What an optimal T2′ certificate looks like

Example 1: metaboric acid, in 6-31G*

Metaboric acid (BHO₂, SMILES OB=O, with its heavy atoms numbered from the left). Its nuclei are fixed at these points, in Å:
O1 0.102 −1.178 0
B 0.001 0.123 0
O3 −0.019 1.319 0
H −0.668 −1.738 0
We keep 16 electrons in 41 localized RHF/6-31G* orbitals, and freeze 6 core electrons. Filled in Hartree–Fock: 1 = sp(O1), 2 = pz(O1), 3 = σ(O1–B), 4 = σ(O1–H), 5 = σ(B–O3), 6 = πz(B–O3), 7 = π(B–O3), 8 = sp(O3). Empty: 9 = σ*(O1–B), 10 = σ*(O1–H), 11 = σ*(B–O3), 12 = πz*(B–O3), 13 = π*(B–O3). Outer (empty, and beyond the valence shells): 14–22 = s, px, py, pz, dxy, dyz, dz², dxz, dx²−y² on O1; 23–31 = s, px, py, pz, dxy, dyz, dz², dxz, dx²−y² on B; 32–40 = s, px, py, pz, dxy, dyz, dz², dxz, dx²−y² on O3; 41 = s on H.

H is the Hamiltonian in these orbitals, defined by its integrals rounded to doubles, and E₀ is its lowest singlet energy, in this finite basis and not the continuum. Energies are in millihartree, measured from the Hartree–Fock energy, rounded to −175.07513 hartree. Hartree–Fock means the solution that our iterations reach, which need not be the lowest. Bounds are proved, rounding errors included, and other numbers are only computed. The bounds are rounded outwards, and the windows between them come from the printed numbers. A solve can stop short of its optimum, usually by under 0.1 millihartree, so two solves of the same program can differ slightly.

A lower bound L comes from a semidefinite program that writes H − L as a sum of squares, plus terms that vanish at this electron number and spin. The P, Q and G conditions supply the squares O†O in which O is a sum of terms a_p a_q (P), of terms a†_p a†_q (Q), or of terms a†_p a_q and a constant (G). The T2′ condition supplies (C + u)†(C + u) + (C + v)(C + v)†, whose three-body parts cancel. Here C is a sum of cubic terms a†_p a_q a_r, and u and v are sums of single annihilators. We use the doublet part of T2′, in which C has spin ½ and is a sum of terms E_pq a_r, where E_pq = a†_p↑ a_q↑ + a†_p↓ a_q↓. The dual program minimizes the energy over one- and two-electron density matrices that give the vanishing terms a zero mean and no allowed square a negative one. No real state need have these relaxed density matrices. A square's mean is a quadratic form in its coefficients, so each condition says that this form's matrix has no negative eigenvalue. To write it, we normal-order the terms with respect to Hartree–Fock, and count distinct products of spin-orbital operators as orthonormal.

An upper bound comes from a trial state, for which we try two or more choices of orbitals and starting point, suggested by a rough solve with T2′, and keep the most promising. Apart from the bound, we compute the state's second-order perturbation correction, from a random sample of its terms if there are too many to sum. After the rough solve, each solve starts near the trial state's density matrices or from an earlier solution, so a relaxed value that hardly affects the lower bound can stay too close to the trial state's.

A selected-CI trial state of about 500,000 determinants in localized orbitals gives E₀ ≤ −427.0, and second-order perturbation theory would lower its energy by 15.0. P, Q and G give E₀ ≥ −549.4, so the window between the bounds is 122.4 wide. Adding T2′ gives E₀ ≥ −445.8, a window of 18.8.

Where the energy is. The pair energy of two occupied orbitals is the mean of the terms of H that move an electron from each into the empty orbitals.
pair (a selection) | in the trial state | relaxed, with P, Q and G | relaxed, with T2′ too
1,1: sp(O1), sp(O1) | −17.8 | −26.3 | −18.9
1,2: sp(O1), pz(O1) | −25.6 | −31.4 | −27.7
2,3: pz(O1), σ(O1–B) | −22.1 | −29.2 | −23.7
2,4: pz(O1), σ(O1–H) | −21.1 | −27.2 | −22.8
4,4: σ(O1–H), σ(O1–H) | −21.7 | −30.3 | −22.7
5,6: σ(B–O3), πz(B–O3) | −21.4 | −28.4 | −23.0
5,7: σ(B–O3), π(B–O3) | −22.0 | −28.9 | −23.6
6,7: πz(B–O3), π(B–O3) | −35.5 | −40.8 | −37.3
6,8: πz(B–O3), sp(O3) | −23.7 | −28.1 | −25.6
7,7: π(B–O3), π(B–O3) | −21.2 | −27.2 | −22.1
7,8: π(B–O3), sp(O3) | −23.7 | −28.3 | −25.6
8,8: sp(O3), sp(O3) | −17.8 | −26.7 | −18.8

Where the slack is. The certificate isn't unique, since a conserved quantity such as N̂ times an annihilator can be moved between C and u and v. We move all of those out of C, which makes its coefficients traceless. A block's weight is the sum of its squared coefficients, its rank counts its orthogonal squares that weigh over 1 millihartree, and its slack is the mean of its squares in the trial state. The slacks add up to the window, apart from rounding. A spin multiplet of squares counts once in the rank, and in full in the weight. With T2′, the ranks can depend on how many squares our solver starts with, and need not be what the optimum requires. With P, Q and G alone:
block | rank | weight | slack
singlet P | 547 | 58000 | 20.24
triplet P | 446 | 120000 | 16.55
singlet Q | 23 | 2300 | 5.84
triplet Q | 3 | 40 | 0.03
singlet G | 257 | 77000 | 59.23
triplet G | 163 | 38000 | 20.44
With T2′:
block | rank | weight | slack
singlet P | 205 | 15000 | 0.25
triplet P | 161 | 14000 | 0.04
singlet Q | 2 | 61 | 0.02
triplet Q | 0 | under 1 | 0.00
singlet G | 20 | 5000 | 2.25
triplet G | 16 | 350 | 0.00
T2′ | 48 | 110000 | 16.19

Dressed annihilators. The Hartree–Fock state is annihilated by a_s if s is empty and by a†_s if s is filled. So call a_s the leading term of s, in u if s is empty and in v if it is filled. Let Z be the Gram matrix of the T2′ squares' coefficients, shared equally between the two spins, and let W be its block on the leading terms. Column s of Z W⁻¹ defines a square τ_s with the coefficient 1 on the leading term of s and 0 on the other leading terms. With no repulsion, W could be f − μ on the empty orbitals and μ − f on the filled ones, for the Fock matrix f and a Fermi level μ. The table compares them, for the valence orbitals and one outer orbital of each type. It then gives, in thousandths, the trial state's mean of the leading term's square alone (n_s or 1 − n_s, for one spin), its mean of τ_s, and the mean of τ_s at the relaxed density matrices of P, Q and G, where a negative value is a violation. We start the solver with each W_ss near |f_ss − μ|. We stop it once the bound has settled, so a W_ss that hardly affects the bound can still be well off its optimal value.
orbital (a selection) | f_ss | W_ss | leading term alone | τ_s | τ_s, relaxed
1 sp(O1) | −736 | 450 | 13.7 | 0.90 | −6.3
2 pz(O1) | −601 | 331 | 16.4 | 0.94 | −4.6
3 σ(O1–B) | −1147 | 821 | 12.0 | 0.70 | −9.2
4 σ(O1–H) | −1022 | 753 | 13.9 | 0.62 | −7.7
5 σ(B–O3) | −1203 | 864 | 10.7 | 0.58 | −6.9
6 πz(B–O3) | −499 | 260 | 24.5 | 1.03 | −2.8
7 π(B–O3) | −498 | 263 | 26.1 | 1.12 | −4.6
8 sp(O3) | −705 | 414 | 13.1 | 0.81 | −4.8
9 σ*(O1–B) | 556 | 311 | 11.4 | 1.14 | −5.4
10 σ*(O1–H) | 519 | 297 | 10.6 | 0.95 | −0.7
11 σ*(B–O3) | 971 | 684 | 7.5 | 0.43 | −2.3
12 πz*(B–O3) | 325 | 125 | 22.0 | 1.06 | −11.0
13 π*(B–O3) | 319 | 114 | 21.6 | 1.18 | −9.2
14 outer s(O1) | 2013 | 1728 | 1.7 | 0.13 | −0.3
15 outer px(O1) | 1374 | 1102 | 3.8 | 0.20 | −0.3
18 outer dxy(O1) | 2494 | 2179 | 1.9 | 0.12 | −0.8
23 outer s(B) | 982 | 774 | 1.0 | 0.21 | −0.2
24 outer px(B) | 609 | 431 | 0.8 | 0.16 | 0.0
27 outer dxy(B) | 2197 | 1872 | 1.2 | 0.13 | −0.5
41 outer s(H) | 1042 | 814 | 0.7 | 0.25 | 0.1

Off the diagonal:
orbitals (a selection) | f_st | W_st
5,8 (occupied) | −250 | 221
1,3 (occupied) | −194 | 170
1,4 (occupied) | −169 | 150
2,6 (occupied) | −45 | 41
29,31 (empty) | 617 | 564
27,36 (empty) | 542 | 513
19,28 (empty) | 526 | 501
18,27 (empty) | 464 | 442

Double excitations. If the state has the amplitude t on the excitation i↑ j↓ → a↑ b↓, then to first order τ_a needs the term −t E_bj a_i and τ_i the term t E_jb a_a, in order to vanish on it. First-order perturbation theory with the diagonal of f gives t = −(ai|bj)/Δ, where Δ = f_aa + f_bb − f_ii − f_jj. The trial state's counterpart is ⟨a†_a↑ a†_b↓ a_j↓ a_i↑⟩.
i,j → a,b (a selection) | (ai|bj) | Δ | first-order t | trial state | coefficient in τ_a | in τ_i
1,1 → 15,15: sp(O1), sp(O1) → outer px(O1), outer px(O1) | 83 | 4220 | −0.020 | −0.023 | 0.025 | −0.018
2,2 → 12,12: pz(O1), pz(O1) → πz*(B–O3), πz*(B–O3) | 53 | 1852 | −0.029 | −0.031 | 0.035 | −0.038
2,2 → 12,17: pz(O1), pz(O1) → πz*(B–O3), outer pz(O1) | 57 | 2749 | −0.021 | −0.022 | 0.022 | −0.019
2,2 → 17,17: pz(O1), pz(O1) → outer pz(O1), outer pz(O1) | 128 | 3646 | −0.035 | −0.037 | 0.040 | −0.024
2,2 → 20,20: pz(O1), pz(O1) → outer dz²(O1), outer dz²(O1) | 117 | 5698 | −0.021 | −0.023 | 0.025 | −0.021
3,2 → 9,12: σ(O1–B), pz(O1) → σ*(O1–B), πz*(B–O3) | −66 | 2629 | 0.025 | 0.026 | −0.027 | 0.027
3,2 → 9,17: σ(O1–B), pz(O1) → σ*(O1–B), outer pz(O1) | −83 | 3526 | 0.024 | 0.022 | −0.023 | 0.021
3,3 → 9,9: σ(O1–B), σ(O1–B) → σ*(O1–B), σ*(O1–B) | 141 | 3406 | −0.041 | −0.046 | 0.045 | −0.045
4,2 → 10,17: σ(O1–H), pz(O1) → σ*(O1–H), outer pz(O1) | −88 | 3364 | 0.026 | 0.024 | −0.024 | 0.022
4,4 → 10,10: σ(O1–H), σ(O1–H) → σ*(O1–H), σ*(O1–H) | 177 | 3082 | −0.057 | −0.070 | 0.064 | −0.062
5,5 → 11,11: σ(B–O3), σ(B–O3) → σ*(B–O3), σ*(B–O3) | 127 | 4348 | −0.029 | −0.032 | 0.031 | −0.030
5,6 → 11,12: σ(B–O3), πz(B–O3) → σ*(B–O3), πz*(B–O3) | 87 | 2998 | −0.029 | −0.029 | 0.030 | −0.027
5,7 → 11,13: σ(B–O3), π(B–O3) → σ*(B–O3), π*(B–O3) | 90 | 2991 | −0.030 | −0.030 | 0.031 | −0.028
6,6 → 12,12: πz(B–O3), πz(B–O3) → πz*(B–O3), πz*(B–O3) | 103 | 1648 | −0.062 | −0.069 | 0.078 | −0.075
6,6 → 12,35: πz(B–O3), πz(B–O3) → πz*(B–O3), outer pz(O3) | 63 | 2654 | −0.024 | −0.021 | 0.022 | −0.017
6,6 → 35,35: πz(B–O3), πz(B–O3) → outer pz(O3), outer pz(O3) | 102 | 3660 | −0.028 | −0.027 | 0.031 | −0.020
6,6 → 38,38: πz(B–O3), πz(B–O3) → outer dz²(O3), outer dz²(O3) | 105 | 5568 | −0.019 | −0.020 | 0.022 | −0.018
6,7 → 12,13: πz(B–O3), π(B–O3) → πz*(B–O3), π*(B–O3) | 86 | 1641 | −0.052 | −0.051 | 0.062 | −0.058
7,7 → 13,13: π(B–O3), π(B–O3) → π*(B–O3), π*(B–O3) | 110 | 1634 | −0.067 | −0.077 | 0.094 | −0.082
7,7 → 13,33: π(B–O3), π(B–O3) → π*(B–O3), outer px(O3) | 63 | 2650 | −0.024 | −0.020 | 0.023 | −0.016
7,7 → 33,33: π(B–O3), π(B–O3) → outer px(O3), outer px(O3) | 99 | 3666 | −0.027 | −0.025 | 0.030 | −0.020
8,8 → 32,34: sp(O3), sp(O3) → outer s(O3), outer py(O3) | 74 | 4921 | −0.015 | −0.019 | 0.020 | −0.012
8,8 → 34,34: sp(O3), sp(O3) → outer py(O3), outer py(O3) | 89 | 4092 | −0.022 | −0.027 | 0.029 | −0.021

Other terms. These are the largest coefficients of E_pq a_r in some of the τ_s. Before each we give the integral (sr|pq), to which its product with a†_s contributes.

τ_6, led by πz(B–O3):
p,q,r | (sr|pq) | coefficient
38,38,12: outer dz²(O3), outer dz²(O3), πz*(B–O3) | −141 | 0.14
39,39,12: outer dxz(O3), outer dxz(O3), πz*(B–O3) | −131 | 0.13
8,8,12: sp(O3), sp(O3), πz*(B–O3) | −175 | 0.13
35,35,6: outer pz(O3), outer pz(O3), πz(B–O3) | 563 | −0.13
37,37,12: outer dyz(O3), outer dyz(O3), πz*(B–O3) | −131 | 0.13
38,38,6: outer dz²(O3), outer dz²(O3), πz(B–O3) | 640 | −0.12
35,35,12: outer pz(O3), outer pz(O3), πz*(B–O3) | −125 | 0.11
6,6,12: πz(B–O3), πz(B–O3), πz*(B–O3) | −131 | 0.11

τ_7, led by π(B–O3):
p,q,r | (sr|pq) | coefficient
39,39,13: outer dxz(O3), outer dxz(O3), π*(B–O3) | −136 | 0.14
8,8,13: sp(O3), sp(O3), π*(B–O3) | −180 | 0.14
40,40,13: outer dx²−y²(O3), outer dx²−y²(O3), π*(B–O3) | −147 | 0.14
36,36,13: outer dxy(O3), outer dxy(O3), π*(B–O3) | −136 | 0.13
38,38,13: outer dz²(O3), outer dz²(O3), π*(B–O3) | −127 | 0.13
33,33,7: outer px(O3), outer px(O3), π(B–O3) | 557 | −0.12
33,33,13: outer px(O3), outer px(O3), π*(B–O3) | −129 | 0.12
7,7,13: π(B–O3), π(B–O3), π*(B–O3) | −130 | 0.11

τ_8, led by sp(O3):
p,q,r | (sr|pq) | coefficient
8,8,8: sp(O3), sp(O3), sp(O3) | 870 | −0.16
34,34,8: outer py(O3), outer py(O3), sp(O3) | 584 | −0.15
40,40,8: outer dx²−y²(O3), outer dx²−y²(O3), sp(O3) | 719 | −0.10
32,32,8: outer s(O3), outer s(O3), sp(O3) | 580 | −0.10
32,34,8: outer s(O3), outer py(O3), sp(O3) | 140 | −0.09
37,37,8: outer dyz(O3), outer dyz(O3), sp(O3) | 699 | −0.09
36,36,8: outer dxy(O3), outer dxy(O3), sp(O3) | 699 | −0.09
13,36,8: π*(B–O3), outer dxy(O3), sp(O3) | −79 | 0.08

τ_12, led by πz*(B–O3):
p,q,r | (sr|pq) | coefficient
8,8,6: sp(O3), sp(O3), πz(B–O3) | −175 | −0.14
6,6,6: πz(B–O3), πz(B–O3), πz(B–O3) | −131 | −0.11
2,2,2: pz(O1), pz(O1), pz(O1) | −117 | −0.11
1,1,2: sp(O1), sp(O1), pz(O1) | −118 | −0.10
38,38,6: outer dz²(O3), outer dz²(O3), πz(B–O3) | −141 | −0.09
4,4,2: σ(O1–H), σ(O1–H), pz(O1) | −109 | −0.09
40,40,6: outer dx²−y²(O3), outer dx²−y²(O3), πz(B–O3) | −124 | −0.09
35,35,6: outer pz(O3), outer pz(O3), πz(B–O3) | −125 | −0.09

How the squares rebuild H. The term a†_s↑ a†_p↓ a_q↓ a_r↑ has the coefficient (sr|pq) in H. The T2′ squares supply it through products of a cubic term with a single operator from u or v, which can carry any of the four indices, and through products of two cubic terms. Up to rounding, the parts in each row add up to the integral.
integral (a selection) | value | single s | single r | single p | single q | two cubic terms | P | Q and G
(2,3|2,3) | 86 | 10 | 27 | 10 | 27 | 4 | 1 | 7
(2,3|2,20) | 74 | 6 | 3 | 7 | 49 | 2 | 0 | 8
(3,9|3,9) | 141 | 35 | 21 | 35 | 21 | 7 | 3 | 20
(4,10|4,10) | 177 | 45 | 27 | 45 | 27 | 2 | 10 | 22
(4,41|10,41) | −68 | −18 | −11 | 0 | −24 | 1 | −16 | 0
(5,6|7,39) | 70 | 17 | 1 | 4 | 39 | 4 | 0 | 6
(5,6|32,35) | 57 | 24 | 10 | 4 | 6 | 12 | 0 | 2
(5,7|5,7) | 101 | 37 | 8 | 37 | 8 | 7 | 1 | 4
(7,33|13,33) | −62 | −8 | −25 | 1 | −21 | −1 | −1 | −7
(10,41|10,41) | 110 | −1 | 12 | −1 | 12 | −4 | 92 | 1
(12,29|12,29) | 74 | 0 | 20 | 0 | 20 | 2 | 32 | 1

Example 2: thionyl imide with its H–N–S–O dihedral at 180°, in 6-31G*

The definitions and methods carry over from above, with every symbol now referring to this example.

Thionyl imide (HNOS, SMILES N=S=O), with its H–N–S–O dihedral at 180°. Its nuclei are fixed at these points, in Å:
N 0.036 0.457 −1.206
S 0.083 −0.398 0.052
O −0.228 0.4 1.209
H 0.243 −0.027 −2.066
We keep 18 electrons in 41 localized RHF/6-31G* orbitals, and freeze 14 core electrons. Filled in Hartree–Fock: 1 = sp(N), 2 = σ(N–S), 3 = π(N–S), 4 = σ(N–H), 5 = sp(S), 6 = σ(S–O), 7 = sp(O), 8 = p(O), 9 = p′(O). Empty: 10 = σ*(N–S), 11 = π*(N–S–O), 12 = σ*(N–H), 13 = σ*(S–O). Outer (empty, and beyond the valence shells): 14–22 = s, px, py, pz, dxy, dyz, dz², dxz, dx²−y² on N; 23–31 = s, px, py, pz, dxy, dyz, dz², dxz, dx²−y² on S; 32–40 = s, px, py, pz, dxy, dyz, dz², dxz, dx²−y² on O; 41 = s on H.

Energies are in millihartree, measured from the Hartree–Fock energy, rounded to −527.30568 hartree.

A selected-CI trial state of about 1 million determinants in localized orbitals gives E₀ ≤ −483.1, and second-order perturbation theory would lower its energy by 25.3. P, Q and G give E₀ ≥ −682.2, so the window between the bounds is 199.1 wide. Adding T2′ gives E₀ ≥ −520.4, a window of 37.3.

Where the energy is.
pair (a selection) | in the trial state | relaxed, with P, Q and G | relaxed, with T2′ too
1,1: sp(N), sp(N) | −19.7 | −30.2 | −21.5
2,2: σ(N–S), σ(N–S) | −15.5 | −27.4 | −16.9
2,3: σ(N–S), π(N–S) | −24.9 | −34.5 | −27.2
3,3: π(N–S), π(N–S) | −23.7 | −31.0 | −24.8
4,4: σ(N–H), σ(N–H) | −21.3 | −31.4 | −22.7
5,5: sp(S), sp(S) | −20.5 | −33.0 | −22.7
6,8: σ(S–O), p(O) | −24.9 | −32.8 | −27.1
6,9: σ(S–O), p′(O) | −20.4 | −28.3 | −22.8
8,8: p(O), p(O) | −21.9 | −29.3 | −23.1
8,9: p(O), p′(O) | −29.6 | −36.3 | −32.7

Where the slack is. With P, Q and G alone:
block | rank | weight | slack
singlet P | 514 | 40000 | 30.66
triplet P | 401 | 84000 | 21.43
singlet Q | 28 | 2300 | 10.78
triplet Q | 4 | 64 | 0.19
singlet G | 288 | 68000 | 103.74
triplet G | 172 | 31000 | 32.16
With T2′:
block | rank | weight | slack
singlet P | 135 | 8500 | 0.47
triplet P | 82 | 5100 | 0.03
singlet Q | 3 | 190 | 0.10
triplet Q | 0 | under 1 | 0.00
singlet G | 24 | 6400 | 5.50
triplet G | 5 | 62 | 0.00
T2′ | 45 | 92000 | 31.08

Dressed annihilators. Here W is nearly singular, so in forming the τ_s we don't count the leading term of 11.
orbital (a selection) | f_ss | W_ss | leading term alone | τ_s | τ_s, relaxed
1 sp(N) | −594 | 229 | 17.1 | 2.49 | −2.5
2 σ(N–S) | −1013 | 616 | 15.4 | 1.57 | −12.0
3 π(N–S) | −511 | 212 | 41.7 | 2.88 | −19.6
4 σ(N–H) | −876 | 523 | 14.5 | 1.22 | −10.0
5 sp(S) | −736 | 401 | 18.3 | 2.03 | −12.4
6 σ(S–O) | −1149 | 739 | 14.4 | 1.33 | −11.3
7 sp(O) | −907 | 496 | 10.9 | 1.25 | −7.8
8 p(O) | −529 | 201 | 34.6 | 3.36 | −13.1
9 p′(O) | −528 | 169 | 18.0 | 2.48 | 1.9
10 σ*(N–S) | 473 | 343 | 19.8 | 1.98 | −12.9
11 π*(N–S–O) | 82 | 24 | 60.5 | – | –
12 σ*(N–H) | 560 | 429 | 11.0 | 0.91 | −3.1
13 σ*(S–O) | 455 | 318 | 18.2 | 2.19 | −10.8
14 outer s(N) | 1515 | 1338 | 2.3 | 0.24 | −0.5
15 outer px(N) | 989 | 830 | 3.5 | 0.40 | −1.2
18 outer dxy(N) | 2025 | 1834 | 2.1 | 0.21 | −1.4
23 outer s(S) | 474 | 414 | 2.9 | 0.59 | −0.7
24 outer px(S) | 480 | 422 | 1.8 | 0.40 | 0.0
27 outer dxy(S) | 1070 | 902 | 3.6 | 0.49 | −3.2
32 outer s(O) | 1871 | 1655 | 3.2 | 0.27 | −0.9
33 outer px(O) | 1266 | 1067 | 5.0 | 0.38 | −1.5
36 outer dxy(O) | 2140 | 1926 | 2.1 | 0.21 | −1.3
41 outer s(H) | 970 | 842 | 0.9 | 0.21 | 0.0

Off the diagonal:
orbitals (a selection) | f_st | W_st
6,7 (occupied) | −328 | 278
2,5 (occupied) | −174 | 153
2,4 (occupied) | −172 | 146
1,2 (occupied) | −171 | 144
12,41 (empty) | 414 | 340
17,19 (empty) | −410 | −386
32,37 (empty) | 311 | 292
14,20 (empty) | 305 | 277

Double excitations.
i,j → a,b (a selection) | (ai|bj) | Δ | first-order t | trial state | coefficient in τ_a | in τ_i
1,1 → 11,11: sp(N), sp(N) → π*(N–S–O), π*(N–S–O) | 31 | 1352 | −0.023 | −0.022 | – | −0.043
1,1 → 16,16: sp(N), sp(N) → outer py(N), outer py(N) | 83 | 3252 | −0.026 | −0.030 | 0.033 | −0.017
2,2 → 10,10: σ(N–S), σ(N–S) → σ*(N–S), σ*(N–S) | 130 | 2972 | −0.044 | −0.048 | 0.050 | −0.051
2,3 → 10,11: σ(N–S), π(N–S) → σ*(N–S), π*(N–S–O) | 95 | 2079 | −0.046 | −0.043 | 0.050 | −0.051
3,1 → 11,13: π(N–S), sp(N) → π*(N–S–O), σ*(S–O) | −31 | 1642 | 0.019 | 0.021 | – | 0.028
3,3 → 11,11: π(N–S), π(N–S) → π*(N–S–O), π*(N–S–O) | 119 | 1186 | −0.100 | −0.128 | – | −0.158
3,4 → 11,12: π(N–S), σ(N–H) → π*(N–S–O), σ*(N–H) | 52 | 2029 | −0.026 | −0.020 | – | −0.025
3,8 → 11,11: π(N–S), p(O) → π*(N–S–O), π*(N–S–O) | −17 | 1204 | 0.014 | 0.047 | – | 0.044
4,4 → 12,12: σ(N–H), σ(N–H) → σ*(N–H), σ*(N–H) | 166 | 2872 | −0.058 | −0.072 | 0.069 | −0.062
5,5 → 11,11: sp(S), sp(S) → π*(N–S–O), π*(N–S–O) | 51 | 1636 | −0.031 | −0.038 | – | −0.060
5,5 → 13,13: sp(S), sp(S) → σ*(S–O), σ*(S–O) | 44 | 2382 | −0.018 | −0.028 | 0.032 | −0.035
5,5 → 27,27: sp(S), sp(S) → outer dxy(S), outer dxy(S) | 73 | 3612 | −0.020 | −0.026 | 0.025 | −0.023
5,5 → 31,31: sp(S), sp(S) → outer dx²−y²(S), outer dx²−y²(S) | 70 | 3692 | −0.019 | −0.025 | 0.026 | −0.022
6,6 → 13,13: σ(S–O), σ(S–O) → σ*(S–O), σ*(S–O) | 141 | 3208 | −0.044 | −0.047 | 0.045 | −0.051
8,6 → 11,13: p(O), σ(S–O) → π*(N–S–O), σ*(S–O) | −84 | 2215 | 0.038 | 0.037 | – | 0.050
8,8 → 11,11: p(O), p(O) → π*(N–S–O), π*(N–S–O) | 91 | 1222 | −0.074 | −0.089 | – | −0.116
8,8 → 11,33: p(O), p(O) → π*(N–S–O), outer px(O) | −61 | 2406 | 0.025 | 0.023 | – | 0.021
8,8 → 33,33: p(O), p(O) → outer px(O), outer px(O) | 107 | 3590 | −0.030 | −0.027 | 0.034 | −0.016
9,6 → 10,13: p′(O), σ(S–O) → σ*(N–S), σ*(S–O) | −52 | 2605 | 0.020 | 0.020 | −0.025 | 0.025
9,8 → 10,11: p′(O), p(O) → σ*(N–S), π*(N–S–O) | 46 | 1612 | −0.029 | −0.028 | 0.037 | −0.038
9,9 → 10,10: p′(O), p′(O) → σ*(N–S), σ*(N–S) | 35 | 2002 | −0.017 | −0.020 | 0.025 | −0.027
9,9 → 34,34: p′(O), p′(O) → outer py(O), outer py(O) | 94 | 3658 | −0.026 | −0.027 | 0.029 | −0.015

Other terms.

τ_1, led by sp(N):
p,q,r | (sr|pq) | coefficient
16,16,1: outer py(N), outer py(N), sp(N) | 530 | −0.21
1,1,1: sp(N), sp(N), sp(N) | 730 | −0.19
17,17,1: outer pz(N), outer pz(N), sp(N) | 463 | −0.15
19,19,1: outer dyz(N), outer dyz(N), sp(N) | 637 | −0.14
22,22,1: outer dx²−y²(N), outer dx²−y²(N), sp(N) | 632 | −0.13
14,14,1: outer s(N), outer s(N), sp(N) | 490 | −0.12
18,18,1: outer dxy(N), outer dxy(N), sp(N) | 630 | −0.12
14,16,1: outer s(N), outer py(N), sp(N) | 108 | −0.12

τ_5, led by sp(S):
p,q,r | (sr|pq) | coefficient
5,5,5: sp(S), sp(S), sp(S) | 612 | −0.11
25,25,5: outer py(S), outer py(S), sp(S) | 361 | −0.10
23,25,5: outer s(S), outer py(S), sp(S) | −76 | 0.09
11,27,5: π*(N–S–O), outer dxy(S), sp(S) | 67 | −0.09
31,31,5: outer dx²−y²(S), outer dx²−y²(S), sp(S) | 542 | −0.09
27,27,5: outer dxy(S), outer dxy(S), sp(S) | 545 | −0.08
13,28,5: σ*(S–O), outer dyz(S), sp(S) | −56 | 0.07
10,28,5: σ*(N–S), outer dyz(S), sp(S) | −56 | 0.07

τ_13, led by σ*(S–O):
p,q,r | (sr|pq) | coefficient
7,7,7: sp(O), sp(O), sp(O) | 58 | 0.10
1,1,1: sp(N), sp(N), sp(N) | −77 | −0.09
7,7,6: sp(O), sp(O), σ(S–O) | −156 | −0.06
4,4,4: σ(N–H), σ(N–H), σ(N–H) | 59 | 0.06
6,6,13: σ(S–O), σ(S–O), σ*(S–O) | 625 | 0.05
5,5,5: sp(S), sp(S), sp(S) | −20 | −0.05
9,9,6: p′(O), p′(O), σ(S–O) | −150 | −0.05
6,6,5: σ(S–O), σ(S–O), sp(S) | 74 | 0.05

How the squares rebuild H.
integral (a selection) | value | single s | single r | single p | single q | two cubic terms | P | Q and G
(3,11|15,11) | −67 | −14 | 0 | −19 | −1 | −16 | 0 | −17
(4,12|4,12) | 166 | 31 | 35 | 31 | 35 | −1 | 13 | 21
(4,41|12,41) | −71 | −14 | −16 | 1 | −25 | 1 | −17 | −1
(6,13|6,13) | 141 | 34 | 20 | 34 | 20 | 6 | 2 | 25
(7,8|7,8) | 86 | 29 | 4 | 29 | 4 | −1 | 1 | 20
(7,8|32,33) | 70 | 30 | 10 | 4 | 12 | 10 | 0 | 3
(7,8|40,8) | 60 | 5 | 2 | 39 | 1 | 3 | 0 | 10
(7,9|7,9) | 103 | 30 | 8 | 30 | 8 | −2 | 1 | 30
(7,9|32,34) | 66 | 25 | 12 | 6 | 10 | 12 | 0 | 3
(7,9|37,9) | −72 | −1 | −4 | −51 | −3 | −3 | 0 | −11
(12,41|12,41) | 100 | −3 | 2 | −3 | 2 | −4 | 105 | 2
(23,24|23,24) | 79 | 2 | 0 | 2 | 0 | 10 | 62 | 5